Quenched free energy of a disordered Widom–Rowlinson chain

Two species share an infinite chain, one particle to a site, and unlike ones may not be neighbours. A step adds a site, with weight u or v for a particle of the first or second species, or w if it is empty. Steps are independently of type A with (u, w) = (2, 1) or B with (u, w) = (6, 3), equally likely, and v = 1 throughout. Bound γ = lim ⟨ln Z⟩/N = −βf per step.

Bounds are rounded outwards (lower ones down, upper ones up), as are the least and greatest ratios below. Gaps come from the printed numbers.

The state is the last site: empty, first or second species. From the old state (row) to the new (column), the transfer matrices are A = [1 2 1; 1 2 0; 1 0 1] and B = [3 6 1; 3 6 0; 3 0 1].

By Jensen, averaging Z itself bounds γ from above: (1/2)A + (1/2)B = [2 4 1; 2 4 0; 2 0 1] has the characteristic polynomial λ³ − 7λ² + 4λ + 8 and top eigenvalue 6.1355, so γ ≤ 1.8141. Multiplying each type's matrix by some c > 0 only adds ⟨ln c⟩ to γ, but can improve this annealed bound (Morita). Annealing shifts the types' frequencies to 0.257 and 0.743, and c = (3, 1) counters that. It gives [3 6 2; 3 6 0; 3 0 2], with eigenvalue 4 + 2√7 ≈ 9.2915, and subtracting (1/2) ln 3 leaves γ ≤ 1.6798. Such weights on runs of 2, 3 and 4 steps give 1.6795869, 1.6795866 and 1.6795866. From below, ln Z is convex in the entries' logarithms, so each entry may be replaced by its geometric mean: [1.7321 3.4641 1; 1.7321 3.4641 0; 1.7321 0 1] has eigenvalue 5.3363, and γ ≥ 1.6745.

End the product of matrices with the column e = (2, 2, 1), which doesn't change γ. A step M after the k steps W multiplies Z by a weighted mean of the ratios of WMe's components to We's, whatever came earlier. So the mean logarithms of the least and greatest ratio bound γ.
k = 0: Ae = (7, 6, 3): 3 to 7/2; Be = (19, 18, 7): 7 to 19/2. So (1/2) ln 3 + (1/2) ln 7 ≤ γ ≤ (1/2) ln(7/2) + (1/2) ln(19/2), or 1.522 ≤ γ ≤ 1.753.
k = 1: AAe = (22, 19, 10): 22/7 to 10/3; ABe = (62, 55, 26): 26/3 to 55/6; BAe = (60, 57, 24): 60/19 to 24/7; BBe = (172, 165, 64): 172/19 to 55/6. So (1/4) ln(22/7) + (1/4) ln(26/3) + (1/4) ln(60/19) + (1/4) ln(172/19) ≤ γ ≤ (1/4) ln(10/3) + (1/2) ln(55/6) + (1/4) ln(24/7), or 1.664 ≤ γ ≤ 1.717.
k = 2: AAAe = (70, 60, 32): 60/19 to 16/5; AABe = (198, 172, 88): 44/5 to 172/19; ABAe = (198, 174, 84): 174/55 to 42/13; ABBe = (566, 502, 236): 118/13 to 283/31; BAAe = (190, 180, 76): 60/19 to 19/6; BABe = (542, 516, 212): 53/6 to 172/19; BBAe = (546, 522, 204): 174/55 to 51/16; BBBe = (1570, 1506, 580): 145/16 to 785/86. So 1.670 ≤ γ ≤ 1.685.
k = 3: AAAAe = (222, 190, 102): 19/6 to 51/16; AAABe = (630, 542, 286): 143/16 to 271/30; AABAe = (630, 546, 282): 273/86 to 141/44; AABBe = (1806, 1570, 802): 401/44 to 785/86; ABAAe = (626, 550, 266): 275/87 to 19/6; ABABe = (1786, 1574, 754): 377/42 to 787/87; ABBAe = (1794, 1590, 750): 795/251 to 375/118; ABBBe = (5162, 4582, 2150): 9.110 to 9.128; BAAAe = (602, 570, 242): 19/6 to 121/38; BAABe = (1714, 1626, 682): 341/38 to 271/30; BABAe = (1722, 1638, 678): 273/86 to 339/106; BABBe = (4946, 4710, 1934): 967/106 to 785/86; BBAAe = (1726, 1650, 646): 275/87 to 19/6; BBABe = (4934, 4722, 1838): 919/102 to 787/87; BBBAe = (4974, 4770, 1842): 795/251 to 921/290; BBBBe = (14326, 13746, 5290): 529/58 to 9.128. The unrounded ratios give 1.6775 ≤ γ ≤ 1.6821.

Gaps are relative to the plain annealed bound's excess over the last row's midpoint, 0.135.
k | sequences | γ ≥ | γ ≤ | gap | time
3 | 16 | 1.6775 | 1.6821 | 3.4% | <0.01 s
4 | 32 | 1.6788 | 1.6803 | 1.1% | <0.01 s
5 | 64 | 1.67936 | 1.67982 | 0.34% | <0.01 s
6 | 128 | 1.67951 | 1.67966 | 0.11% | <0.01 s
7 | 256 | 1.679563 | 1.679610 | 0.035% | <0.01 s
8 | 512 | 1.679579 | 1.679594 | 0.011% | <0.01 s
10 | 2,048 | 1.6795858 | 1.6795873 | 0.0011% | 0.01 s
12 | 8,192 | 1.67958647 | 1.67958663 | 0.00012% | 0.05 s

The periodic chain AB = [12 18 2; 9 18 1; 6 6 2] grows at 1.6784 per step, below γ. Long pure stretches, with eigenvalues 3.1701 and 9.1265, give 1.6825, above γ.